A donor in a parabolic dot and a tilted magnetic field

The dot has frequency 2 along an axis at sin²θ = 0.64 to z, and 0.25 across it, and B = 0.5 lies along z. In effective atomic units and without spin, H = ½(p + A)² + 1.29125x² + 0.03125y² + 0.74z² + 1.89xz − 1/r, with A = (−0.25y, 0.25x, 0). Enclose E, the lowest level with odd parity under inversion, in the 3D continuum.

Bounds, including intermediate ones, are rounded outwards (lower ones down, upper ones up). Gaps and percentages come from the printed numbers.

Expanded, H = H₀ − 1/r with H₀ = ½p² + 1.3225x² + 0.0625y² + 0.74z² + 1.89xz + 0.25L_z. Its normal modes have Ω⁶ − 4.375Ω⁴ + 0.8739Ω² − 1/64 = 0, or Ω = 0.1409, 0.4348 and 2.041, with one quantum of 0.1409 for the odd parity. So its spectrum in the sector starts at E₀ ≈ 1.449.

By the diamagnetic inequality, 0.32(p + A)² − 1/r ≥ −0.5/0.64. The rest of H is at least 0.8683, so E ≥ 0.0870. Giving 0.165p² to the attraction puts its level n = 2 at −0.125/0.33. Then H₀ − 0.165p² has Ω⁶ − 2.9725Ω⁴ + 0.39707Ω² − 0.0019502 = 0, or Ω = 0.07146, 0.3672 and 1.683, with one quantum of 0.07146 for the odd parity, so it's at least 1.1322. Together, E ≥ 0.7534. From above, the trial function r e^(−λr) with nℓ, m = 2p, −1 has ⟨H⟩ = 0.5λ² − 0.5λ − 0.25 + 5.265/λ², and λ = 1.9 gives E ≤ 2.0635.

To prove E ≥ ε, show that H − ε has no negative eigenvalue. For a share t of the kinetic energy, write H − ε = [t(p² + λ²)/2 − 1/r] + W. The bracket is diagonal in the Sturmians, which are Coulomb functions with the common exponent λ and ⟨1/r⟩ = 1. Its entries are tλn − 1, with n = radial nodes + ℓ + 1, so only the first few are negative. If W ≥ 0, then W ≥ WP(PWP)⁻¹PW for any projector P (Aronszajn), and with P on a few Sturmians that leaves a finite matrix.

Now P takes all Sturmians with n ≤ N. The upper bound is Rayleigh–Ritz's in the same shells, with its own λ, and both are checked in interval arithmetic.
N | functions | λ | t | lower | upper | gap/binding | seconds, given λ
2 | 3 | 2.1 | 0.194 | 0.844 | 1.60 | 1.5 | 0.03
3 | 6 | 1.7 | 0.243 | 0.866 | 1.47 | 1.2 | 0.03
4 | 16 | 2.5 | 0.137 | 0.892 | 1.11 | 0.42 | 0.03
6 | 47 | 3 | 0.099 | 0.916 | 0.978 | 0.12 | 0.03
8 | 104 | 3 | 0.097 | 0.9255 | 0.946 | 0.039 | 0.07
11 | 250 | 3 | 0.0966 | 0.9291 | 0.9339 | 0.0092 | 0.6
14 | 511 | 4 | 0.05856 | 0.92961 | 0.93020 | 0.0011 | 7
With E₀ ≈ 1.449229, the binding energy obeys 0.51902 ≤ E₀ − E ≤ 0.51962, and relative gaps use its lower end. The earlier lower bounds fall short of the best upper one by 162% (diamagnetic inequality) and 34% (shared kinetic energy).

Keeping only the lowest angular momenta, at N = 11 and the same λ, with t searched afresh:
max ℓ | its weight in ψ at N = 14 (uncertified) | lower | upper
1 | 0.7975 | 0.856 | 1.44
3 | 0.1581 | 0.908 | 1.07
5 | 0.0346 | 0.9241 | 0.972
7 | 0.0077 | 0.9282 | 0.943

The best Ritz function's moments (uncertified), with the first trial's in brackets, are ⟨1/r⟩ ≈ 0.588 (0.950), ⟨x²⟩ ≈ 0.972 (0.831), ⟨y²⟩ ≈ 2.23 (0.831), ⟨z²⟩ ≈ 1.48 (0.416), ⟨xz⟩ ≈ −0.952 (0) and ⟨L_z⟩ ≈ −0.887 (−1.00).

Other levels, bounded the same way:
sector | level | lower | upper | level − E ≥ | ≤
even ℓ | 1 | 0.21190 | 0.21193 | −0.71830 | −0.71768

Varying a factor on the confining frequencies:
factor | E₀ | binding at least | at most
0.3 | 0.5279 | 0.40433 | 0.40486
0.7 | 1.033 | 0.4664 | 0.4688
1 | 1.449 | 0.51902 | 0.51962
1.4 | 2.023 | 0.5776 | 0.5867